The Neumann gap of a polyomino of 17 squares

· A B C D ·
· · E F G H
· I J K · ·
L M N O · ·
· P Q · · ·

With ∂ψ/∂n = 0 on the boundary of these 17 unit squares, the continuum −∇² has λ₁ = 0. Bound λ₂. Where is its eigenfunction steepest?

Bounds are rounded outwards (lower ones down, upper ones up). Widths come from the printed bounds.

Let m be the mean of ψ on a square. Over adjacent pairs, Σ(m − m′)² ≤ ∫|∇ψ|², and the variance within the squares is at most ∫|∇ψ|²/π². Adding the variances between and within them gives 1/λ₂ ≤ 1/a + 1/π², where a is the gap of the squares' graph Laplacian.

Dropping CF, DG, FK, MN, NO and PQ leaves a tree. Join every pair of squares by its path. By Cauchy–Schwarz, 17/a is at most the largest total length of the paths through one link.

link | smaller side | sizes | each side's summed distances to it | total length
EJ | ABCDEFGH | 8, 9 | 14, 15 | 8×9 + 9×14 + 8×15 = 318
IJ | ILMP | 4, 13 | 5, 28 | 4×13 + 13×5 + 4×28 = 229
BE | ABCD | 4, 13 | 4, 30 | 4×13 + 13×4 + 4×30 = 224
IM | LMP | 3, 14 | 2, 41 | 3×14 + 14×2 + 3×41 = 193
EF | FGH | 3, 14 | 3, 32 | 3×14 + 14×3 + 3×32 = 180
FG | GH | 2, 15 | 1, 46 | 2×15 + 15×1 + 2×46 = 137
BC | CD | 2, 15 | 1, 44 | 2×15 + 15×1 + 2×44 = 133
JK | KO | 2, 15 | 1, 34 | 2×15 + 15×1 + 2×34 = 113
JN | NQ | 2, 15 | 1, 34 | 2×15 + 15×1 + 2×34 = 113
GH | H | 1, 16 | 0, 61 | 16 + 61 = 77
CD | D | 1, 16 | 0, 59 | 16 + 59 = 75
LM | L | 1, 16 | 0, 56 | 16 + 56 = 72
MP | P | 1, 16 | 0, 56 | 16 + 56 = 72
KO | O | 1, 16 | 0, 49 | 16 + 49 = 65
NQ | Q | 1, 16 | 0, 49 | 16 + 49 = 65
AB | A | 1, 16 | 0, 46 | 16 + 46 = 62

So a ≥ 17/318 and λ₂ ≥ 0.0531. The full Laplacian has the diagonal (1, 3, 3, 2, 3, 4, 3, 1, 2, 4, 3, 1, 4, 4, 2, 2, 2). With 0.193 taken off it, the pivots are 0.807, 1.57, 2.17, 1.35, 1.92, 2.17, 1.00, −0.191, 1.81, 4.09, 4.31, 0.807, 1.94, 2.89, 1.25, 1.14, 0.00039. Only H's is negative, so a > 0.193 and λ₂ ≥ 0.189. From above, try a bilinear ψ with these corner values:

  ·  15  15  15  18  19   ·
  ·  16  12  12  16  20  23
  · −13  −4   3   9  21  23
−22 −17 −13  −7  −5   ·   ·
−21 −20 −18 −14  −9   ·   ·
  · −21 −20 −19   ·   ·   ·

Summed from A to Q, ∫|∇ψ|² = (46 + 54 + 112 + 48 + 1060 + 538 + 502 + 40 + 532 + 796 + 976 + 76 + 154 + 370 + 264 + 28 + 120)/6 = 2858/3, ∫ψ² = (7588 + 6588 + 8428 + 12012 + 1708 + 3868 + 10036 + 17050 + 5230 + 1390 + 484 + 14434 + 10480 + 6268 + 2886 + 14056 + 11400)/36 = 66953/18 and ∫ψ = 9/4. Without its mean, ψ gives λ₂ ≤ 0.257. On triangles of diameter h, Crouzeix–Raviart elements with Liu's correction, and conforming linear ones, give these lower and upper bounds:

h | edges | lower | upper | width/upper | time
1 | 114 | 0.208 | 0.258 | 19% | 10 ms
1/2 | 432 | 0.221 | 0.241 | 8.3% | 20 ms
1/4 | 1680 | 0.2268 | 0.2341 | 3.1% | 50 ms
1/8 | 6624 | 0.2289 | 0.2318 | 1.3% | 0.4 s (also bounding λ₃ to λ₆)

As the last mesh also gives λ₃ ≥ 0.560, the level is simple. An accurate trial state spends these percentages of its kinetic energy in each square, uncertified:

 ·  1  2  2  1  ·
 ·  · 16 12  7  1
 ·  7 16 15  ·  ·
 1  4  7  5  ·  ·
 ·  1  2  ·  ·  ·

E, J and K take 47% of it, on 18% of the area.